The lowest ¹S level of He, with all forces screened at κ = 1.5

Two electrons move in continuous space around a fixed nucleus of charge 2. In atomic units,
H = p₁²/2 + p₂²/2 − 2exp(−1.5r₁)/r₁ − 2exp(−1.5r₂)/r₂ + exp(−1.5r₁₂)/r₁₂.
The ¹S sector has L = 0, even parity and symmetry in the positions of 1 and 2. Its continuum starts at E∞, the screened 1s energy of He⁺. Enclose its lowest level E₁, relative to the binding energy B₁ = E∞ − E₁, taking the bound on E₂ from a homotopy.

Bounds and the final range are rounded outwards (lower ends down, upper ends up). Gaps and shortfalls come from the printed numbers.

The start. Dropping exp(−1.5r₁₂)/r₁₂ leaves H(0), two electrons in −2exp(−1.5r)/r. Counting nodes in interval arithmetic gives −0.2296036 ≤ E∞ ≤ −0.2296035. Every other orbital lies above −0.0020, and twice that exceeds E∞, so below E∞ one electron stays in 1s. Screening raises a level by between 0 and 3:
orbital | Coulomb | screened ≥ | Coulomb + 3
1s | −2.00000 | −0.22961 | 1.00000
There is no 2s level below −0.002.
Adding E∞, the lowest ¹S levels of H(0) are at least −0.45922 (1s²) and −0.23161 (all the rest).

The homotopy. H(t) = H(0) + t exp(−1.5r₁₂)/r₁₂ increases with t, so E₂ ≥ −0.23161, which is H(0)'s bound, holds at t = 1 too, with no intermediate step.

Temple and Lehmann. Take the bound on E₂ as ρ = −0.23161. No level lies between E₁ and ρ, so (H − E₁)(H + 0.23161) ≥ 0. Any ψ with ⟨H⟩ < −0.23161 and variance σ² then gives E₁ ≥ ⟨H⟩ − σ²/(−0.23161 − ⟨H⟩). Temple's bound uses the lowest Rayleigh–Ritz function, and Lehmann's the function that maximizes the right-hand side, among
ψ = P(Ω) exp(−2r₁ − 0.83r₂) + P(Ω − 2) exp(−4.4r₁ − 4.4r₂) + (1 ↔ 2),
where each P(n) is any polynomial of degree n in r₁, r₂, r₁₂ (absent for n < 0). The table gives the Ritz upper bound, that function's variance, the two lower bounds, and the gap from Lehmann to Ritz.
Ω | terms | Ritz | σ² | Temple | Lehmann | gap/B₁ | seconds
0 | 1 | −0.23587 | 0.381 | −90 | −90 | 1200 | 0.03
1 | 4 | −0.26928 | 0.360 | −9.9 | −7.2 | 93 | 0.03
2 | 11 | −0.29975 | 0.0406 | −0.90 | −0.52 | 3.0 | 0.1
3 | 23 | −0.30294 | 0.0149 | −0.52 | −0.357 | 0.72 | 0.2
4 | 42 | −0.30400 | 0.00307 | −0.347 | −0.3116 | 0.10 | 0.5
5 | 69 | −0.30417 | 7.21e-4 | −0.3142 | −0.3056 | 0.019 | 1
6 | 106 | −0.30420 | 1.22e-4 | −0.3059 | −0.30441 | 0.0028 | 3
7 | 154 | −0.304215 | 2.92e-5 | −0.30462 | −0.304252 | 5.0e-4 | 6
At Ω = 2, by the unrounded values, Lehmann gives up about 0.0023 in ⟨H⟩ to cut σ² from 0.0406 to 0.0145. Interval arithmetic certifies −0.304252 ≤ E₁ ≤ −0.304215, and the upper bound gives the scale B₁ ≈ 0.07461.

Uncertified moments of three trial functions for E₁, where a cusp is the mean logarithmic slope of ψ at contact:
function | Ritz, Ω = 2 | Lehmann, Ω = 2 | Ritz, Ω = 7
⟨r₁⟩ = ⟨r₂⟩ | 1.546 | 1.475 | 1.660
⟨r₁₂⟩ | 2.402 | 2.275 | 2.590
⟨1/r₁₂⟩ | 0.5937 | 0.6117 | 0.5672
cusp in r₁ (Kato's value: −2) | −1.984 | −1.988 | −1.998
cusp in r₁₂ (Kato's value: 0.5) | 0.256 | 0.372 | 0.500

What follows. One unit of energy is about 27.211 eV, and the approximate values come from the lower ends. The last 2 columns show how far each lower bound falls short of the best upper one, divided by that level's scale.
k | Bₖ | ≈ Bₖ in eV | H(0) | Lehmann
1 | 0.074611 to 0.074649 | 2.03 | 2.1 | 5.0e-4
Any second ¹S level is bound by at most 0.0021.